A ladder of bounds on the lowest ¹Σ⁺, ³Σ⁺ and ³Π levels of CH₂⁶⁺ (line, R = 1.5 bohr)

Two electrons move in the continuum around fixed nuclei: C, H(1) and H(2) lie on a line in that order, with spacing R, where R = 1.5. In atomic units Ĥ = h₁ + h₂ + 1/r₁₂, with h = −∇²/2 − 6/r_C − 1/r_H(1) − 1/r_H(2). Energies omit the nuclear repulsion, 1/1.5 + 6/1.5 + 6/3 ≈ 6.667. The point group is C∞v, of whose rotations about the z axis only multiples of 45° are used to sort the states. In each of the sectors ¹Σ⁺ (totally symmetric), ³Σ⁺ and ³Π (transforming like x), the levels are E₀ ≤ E₁ ≤ …, with each multiplet counted once. Enclose E₀.

Bounds are rounded outwards (lower ones and ρ down, upper ones up). Percentage gaps come from the printed numbers.

The simplest bound unites the centres. With the hydrogen-like g_A = −∇²/2 − 8/r_A, h = (3/4)g_C + (1/8)g_H(1) + (1/8)g_H(2), so dropping the repulsion and filling each g's shells gives at least −64 for singlets (1s²) and −40 for triplets (1s 2s). The states of h below −1.42 are counted by the eigenvalues above 1 of its Birman–Schwinger kernel. Expanding that in 1950 Sturmians, with a bound on the rest, shows that eigenvalue number 33 is at most 0.983, so there are only 32: 12×σ + 6×π + 3×δ + φ. Gaussian orbitals |i⟩ approximate those, and 3×π + 6×σ + δ more allow for correlation. Bounds on their residuals prove h ≥ Σ eᵢ|i⟩⟨i| − 1.42(1 − P), where P projects on all 46. These are the main ones used below, with their radius about the centre of charge, their mean inverse distance from each kind of centre (which shows where they sit) and their e:

orbital | √⟨r²⟩ | ⟨1/r_C⟩ | ⟨1/r_H(1)⟩ | ⟨1/r_H(2)⟩ | e
1σ | 0.630 | 6.00 | 0.67 | 0.33 | −19.007
2σ | 0.833 | 1.40 | 1.10 | 0.43 | −5.904
1π | 1.04 | 1.51 | 0.64 | 0.33 | −5.458
3σ | 1.35 | 1.53 | 0.50 | 0.29 | −5.279
4σ | 1.5 | 0.78 | 1.35 | 0.74 | −3.826
2π | 1.6 | 0.71 | 0.75 | 0.44 | −3.089
5σ | 2.0 | 0.65 | 0.67 | 0.47 | −2.908
3π | 2.2 | 0.70 | 0.42 | 0.27 | −2.668
4π | 2.5 | 0.47 | 0.53 | 0.53 | −2.057

¹Σ⁺ has 18·19/2 (σ⊗σ) + 9·10/2 (π⊗π) + 4·5/2 (δ⊗δ) + 1·2/2 (φ⊗φ) = 227 configurations. ³Σ⁺ has 18·17/2 (σ⊗σ) + 9·8/2 (π⊗π) + 4·3/2 (δ⊗δ) = 195 configurations. ³Π has 18·9 (σ⊗π) + 9·4 (π⊗δ) + 4·1 (δ⊗φ) = 202 configurations. Without repulsion a configuration has its bare energy, the sum of its e. A state with an electron outside P is only known to lie above −19.007 − 1.42 = −20.427, a ceiling on every bound from these orbitals. Bazley's projection restores part of the repulsion: by Cauchy–Schwarz, 1/r₁₂ is at least the operator that is (Q r₁₂ Q)⁻¹ on a set Q of configurations and 0 elsewhere, so that replacement lowers every level.

Alone in Q, a configuration is lifted by 1/⟨r₁₂⟩, which is less than its true ⟨1/r₁₂⟩, while the others stay at their bare energies. The lowest few are:

sector | configuration | bare | ⟨r₁₂⟩ | bare + 1/⟨r₁₂⟩ | ⟨1/r₁₂⟩
¹Σ⁺ | (1σ)² | −19.007 − 19.007 = −38.014 | 0.3645 | −35.27 | 3.75
¹Σ⁺ | 1σ 2σ | −19.007 − 5.904 = −24.911 | 0.9831 | −23.89 | 1.40
¹Σ⁺ | 1σ 3σ | −19.007 − 5.279 = −24.286 | 0.9399 | −23.22 | 1.49
¹Σ⁺ | 1σ 4σ | −19.007 − 3.826 = −22.833 | 1.800 | −22.28 | 0.784
³Σ⁺ | 1σ 2σ | −19.007 − 5.904 = −24.911 | 1.013 | −23.92 | 1.20
³Σ⁺ | 1σ 3σ | −19.007 − 5.279 = −24.286 | 0.9679 | −23.25 | 1.24
³Σ⁺ | 1σ 4σ | −19.007 − 3.826 = −22.833 | 1.809 | −22.28 | 0.717
³Σ⁺ | 1σ 5σ | −19.007 − 2.908 = −21.915 | 1.980 | −21.41 | 0.624
³Π | 1σ 1π | −19.007 − 5.458 = −24.465 | 0.8894 | −23.34 | 1.36
³Π | 1σ 2π | −19.007 − 3.089 = −22.096 | 1.755 | −21.53 | 0.693
³Π | 1σ 3π | −19.007 − 2.668 = −21.675 | 1.898 | −21.15 | 0.670
³Π | 1σ 4π | −19.007 − 2.057 = −21.064 | 2.665 | −20.69 | 0.468

With Q made of all configurations of the lowest orbitals (58 s in all), each sector's first two levels are bounded as follows:

orbitals | size of Q in ¹Σ⁺ | E₀ ≥ | E₁ ≥ | size of Q in ³Σ⁺ | E₀ ≥ | E₁ ≥ | size of Q in ³Π | E₀ ≥ | E₁ ≥
1 | 1 | −35.271 | −24.911 | 0 | −24.911 | −24.286 | 0 | −24.465 | −22.096
2 | 3 | −35.240 | −24.286 | 1 | −24.286 | −23.924 | 0 | −24.465 | −22.096
4 | 4 | −35.234 | −24.286 | 1 | −24.286 | −23.924 | 2 | −23.339 | −22.096
5 | 7 | −35.188 | −23.874 | 3 | −23.923 | −23.239 | 3 | −23.334 | −22.096
8 | 13 | −35.178 | −23.836 | 7 | −23.891 | −23.237 | 8 | −23.319 | −21.675
13 | 22 | −35.174 | −23.829 | 13 | −23.886 | −23.233 | 18 | −23.292 | −21.510
18 | 47 | −35.154 | −23.806 | 34 | −23.869 | −23.200 | 36 | −23.288 | −21.496
32 | 106 | −35.143 | −23.798 | 84 | −23.863 | −23.190 | 93 | −23.277 | −21.486
39 | 163 | −35.058 | −23.753 | 136 | −23.833 | −23.143 | 147 | −23.232 | −21.463
46 | 227 | −34.657 | −23.691 | 195 | −23.804 | −23.106 | 202 | −23.187 | −21.454

For a normalized ψ of K symmetrized correlated Gaussians, λ = ⟨Ĥ⟩ is an upper bound and r = (Ĥ − λ)ψ is the residual. If λ < ρ ≤ E₁, then (Ĥ − E₀)(Ĥ − ρ) ≥ 0, which gives Temple's E₀ ≥ λ − ‖r‖²/(ρ − λ). Even with half its kinetic energy, h is certified to stay above −40. So with T the electrons' kinetic energy and any s > 0, Ĥ + c ≥ (T + s)/2 for c = 80 + s/2. Dividing the product by Ĥ + c discounts the residual's short wavelengths, and gives the weighted bound E₀ ≥ λ − μ(ρ + c)/(ρ − λ) for a certified μ ≥ 2⟨r|(T + s)⁻¹|r⟩. Both norms are rounded up far enough to cover the rounding of λ.

¹Σ⁺ has ρ = −23.691, s = 20 and c = 90:

K | λ | ‖r‖² | μ | Temple's bound | weighted bound | seconds
1 | −31.178 | 718 | 5.89 | −127.1 | −83.344 | 0.06
2 | −33.650 | 632 | 1.63 | −97.2 | −44.503 | 0.08
4 | −34.222 | 434 | 0.431 | −75.5 | −36.936 | 0.2
8 | −34.390 | 146 | 0.0429 | −48.1 | −34.656 | 0.3
16 | −34.4064 | 66.8 | 0.00327 | −40.65 | −34.4267 | 0.7
32 | −34.40764 | 23.3 | 0.000195 | −36.59 | −34.40885 | 1.9
64 | −34.4077094 | 8.84 | 7.52×10⁻⁶ | −35.233 | −34.4077560 | 4.0

In the last row ρ − λ = 10.7167094, so the weighted bound subtracts 7.52×10⁻⁶·66.309/10.7167094 ≤ 0.0000466.

³Σ⁺ has ρ = −23.106, s = 20 and c = 90:

K | λ | ‖r‖² | μ | Temple's bound | weighted bound | seconds
4 | −23.594 | 183 | 0.133 | −398.6 | −41.826 | 0.1
8 | −23.701 | 128 | 0.106 | −238.9 | −35.619 | 0.2
16 | −23.771 | 96.4 | 0.0294 | −168.8 | −26.729 | 0.6
32 | −23.786 | 43.1 | 0.00514 | −87.2 | −24.292 | 1.7
64 | −23.7891 | 19.1 | 0.000464 | −51.8 | −23.8346 | 4.0
128 | −23.78935 | 7.91 | 5.92×10⁻⁵ | −35.4 | −23.79515 | 13
256 | −23.78937 | 6.36 | 1.22×10⁻⁵ | −33.10 | −23.79057 | 40

In the last row ρ − λ = 0.68337, so the weighted bound subtracts 1.22×10⁻⁵·66.894/0.68337 ≤ 0.00120.

³Π has ρ = −21.454, s = 20 and c = 90 (its Gaussians also reach ³Φ, which Bazley's bound puts above −20.427):

K | λ | ‖r‖² | μ | Temple's bound | weighted bound | seconds
2 | −22.401 | 365 | 1.25 | −407.9 | −112.879 | 0.08
4 | −22.971 | 265 | 0.352 | −197.7 | −38.877 | 0.2
8 | −23.140 | 148 | 0.0586 | −111.0 | −25.523 | 0.4
16 | −23.164 | 48.8 | 0.00746 | −51.8 | −23.464 | 0.9
32 | −23.1685 | 20.3 | 0.000769 | −35.1 | −23.1993 | 2.4
64 | −23.16882 | 13.1 | 0.000162 | −30.81 | −23.17530 | 5.7
128 | −23.16887 | 7.23 | 4.04×10⁻⁵ | −27.39 | −23.17049 | 17

In the last row ρ − λ = 1.71487, so the weighted bound subtracts 4.04×10⁻⁵·68.546/1.71487 ≤ 0.00162.

Here are the lower bounds together. In brackets is each one's gap to the best upper bound, relative to the ionization energy (the ion's ground energy, from a separate trial function, less this level's upper bound: −19.001 + 34.407 = 15.406 for ¹Σ⁺, −19.001 + 23.789 = 4.788 for ³Σ⁺, −19.001 + 23.168 = 4.167 for ³Π).

method | ¹Σ⁺ | ³Σ⁺ | ³Π
united centres | −64 (192%) | −40 (339%) | −40 (404%)
bare | −38.014 (23%) | −24.911 (23%) | −24.465 (31%)
Bazley, one configuration | −35.271 (5.6%) | −24.286 (10%) | −23.341 (4.1%)
Bazley, 46 orbitals | −34.657 (1.6%) | −23.804 (0.31%) | −23.187 (0.44%)
Temple | −35.233 (5.4%) | −33.10 (194%) | −27.39 (101%)
weighted | −34.4077560 (0.00030%) | −23.79057 (0.025%) | −23.17049 (0.039%)
E₀ ∈ | [−34.4077560, −34.4077094] | [−23.79057, −23.78937] | [−23.17049, −23.16887]

³Σ⁺ − ¹Σ⁺ is in [10.6171394, 10.6183860], and the first row whose bound on ³Σ⁺ proves that order is "bare". ³Π − ¹Σ⁺ is in [11.2372194, 11.2388860], and the first row whose bound on ³Π proves that order is "bare". Adding at least 6.666 for the centres puts ¹Σ⁺ above −27.742, at least 4.605 above separated ground-state C⁴⁺ + H⁺ + H⁺ (at most −(6 − 5/16)² ≤ −32.347, by a screened 1s² trial function). Adding at least 6.666 for the centres puts ³Σ⁺ above −17.125, at least 1.375 above separated ground-state C⁵⁺ + H + H⁺ (−18 − 1/2 = −18.5). The lowest triplet is ³Σ⁺, as the same methods give ³Π ≥ −23.17049, ³Δ ≥ −21.172 and at least −20.427 in every other sector. The last trial functions have these means, which are not bounds (Σ runs over the electrons, and equivalent centres are averaged):

state | kinetic energy | r₁₂ | 1/r₁₂ | Σ1/r_C | Σ1/r_H(1) | Σ1/r_H(2)
¹Σ⁺ | 32.402 | 0.395 | 3.438 | 11.374 | 1.336 | 0.667
³Σ⁺ | 20.960 | 1.16 | 1.035 | 7.190 | 1.855 | 0.790
³Π | 21.322 | 1.01 | 1.212 | 7.289 | 1.301 | 0.669